Three different atoms in a one-dimensional trap

Atoms A, B and C of masses 1, 4 and 6 move on a continuous line, each in a harmonic trap with ħ = ω = 1. Pairs repel by gδ(x − x′), with g(AB) = 10, g(AC) = 0.5 and g(BC) = 10. E is the third level of odd parity of the internal motion, without the centre of mass's ½.

Bounds are rounded outwards (lower ones down, upper ones up). Gaps come from the printed numbers.

In mass-scaled coordinates this is a plane oscillator, where a pair of reduced mass μ makes a δ line of strength γ = g√μ: 10√(4/5) = 8.9443 for AB, 0.5√(6/7) = 0.46291 for AC and 10√(12/5) = 15.492 for BC. Each ordering fills a wedge of angle φ, with cos²φ = (4/5) × (6/7)/1² = 24/35 (34.10°) for BAC, cos²φ = (4/5) × (12/5)/4² = 3/25 (69.73°) for ABC and cos²φ = (6/7) × (12/5)/6² = 2/35 (76.17°) for ACB. Free levels are 2, 2, 4, 4, 4, 4, 6, 6, …, and hard cores on all three pairs give 3 + 180°/76.17° in ACB, so 4 ≤ E ≤ 5.364.

Weinstein weakens each line by letting it act on only n Hermite modes. With G their free resolvent, each negative eigenvalue of 1/γ + G(ε) is a level lifted above ε. One mode for each line lifts this level by less than 0.01.

Rayleigh–Ritz with polynomials in each wedge's polar coordinates gives upper bounds. Gaps are relative to the shift from 4, about 0.388.
n | trial functions | lower | upper | gap | time
1 | hard cores | 4.00 | 5.37 | 353% | 0.12 s
2 | 18 | 4.38 | 4.64 | 67% | 0.14 s
4 | 60 | 4.38798 | 4.38837 | 0.10% | 0.17 s
8 | 126 | 4.388091 | 4.388109 | 0.0046% | 0.25 s
16 | 270 | 4.3881049 | 4.3881078 | 0.00075% | 0.52 s
32 | 432 | 4.38810713 | 4.38810771 | 0.00015% | 1.5 s
So 4.38810713 ≤ E ≤ 4.38810771. Eight modes give 4.074 without AB (whose trial ⟨V⟩ is 0.057), 4.188 without AC (whose trial ⟨V⟩ is 0.191) and 4.048 without BC (whose trial ⟨V⟩ is 0.019).

The same methods enclose the other low levels of this symmetry.
level | free | bounds (lower at n = 8) | all cores hard
lowest | 2 | [2.761136, 2.761233] | 1 + 180°/76.17° ≈ 3.363 in ACB
second | 2 | [3.438970, 3.439042] | 1 + 180°/69.73° ≈ 3.581 in ABC
fourth | 4 | [4.73302, 4.73333] | 3 + 180°/69.73° ≈ 5.581 in ABC
fifth | 4 | [5.40834, 5.40866] | 1 + 360°/76.17° ≈ 5.726 in ACB
sixth | 4 | [5.727461, 5.727463] | 1 + 360°/69.73° ≈ 6.163 in ABC

Scaling all couplings:
g(AB), g(AC), g(BC) | lower at n = 16 | upper
1, 0.05, 1 | 4.0558951 | 4.0558953
5, 0.25, 5 | 4.2347732 | 4.2347745
20, 1, 20 | 4.6136575 | 4.6136650
100, 5, 100 | 5.187955 | 5.188012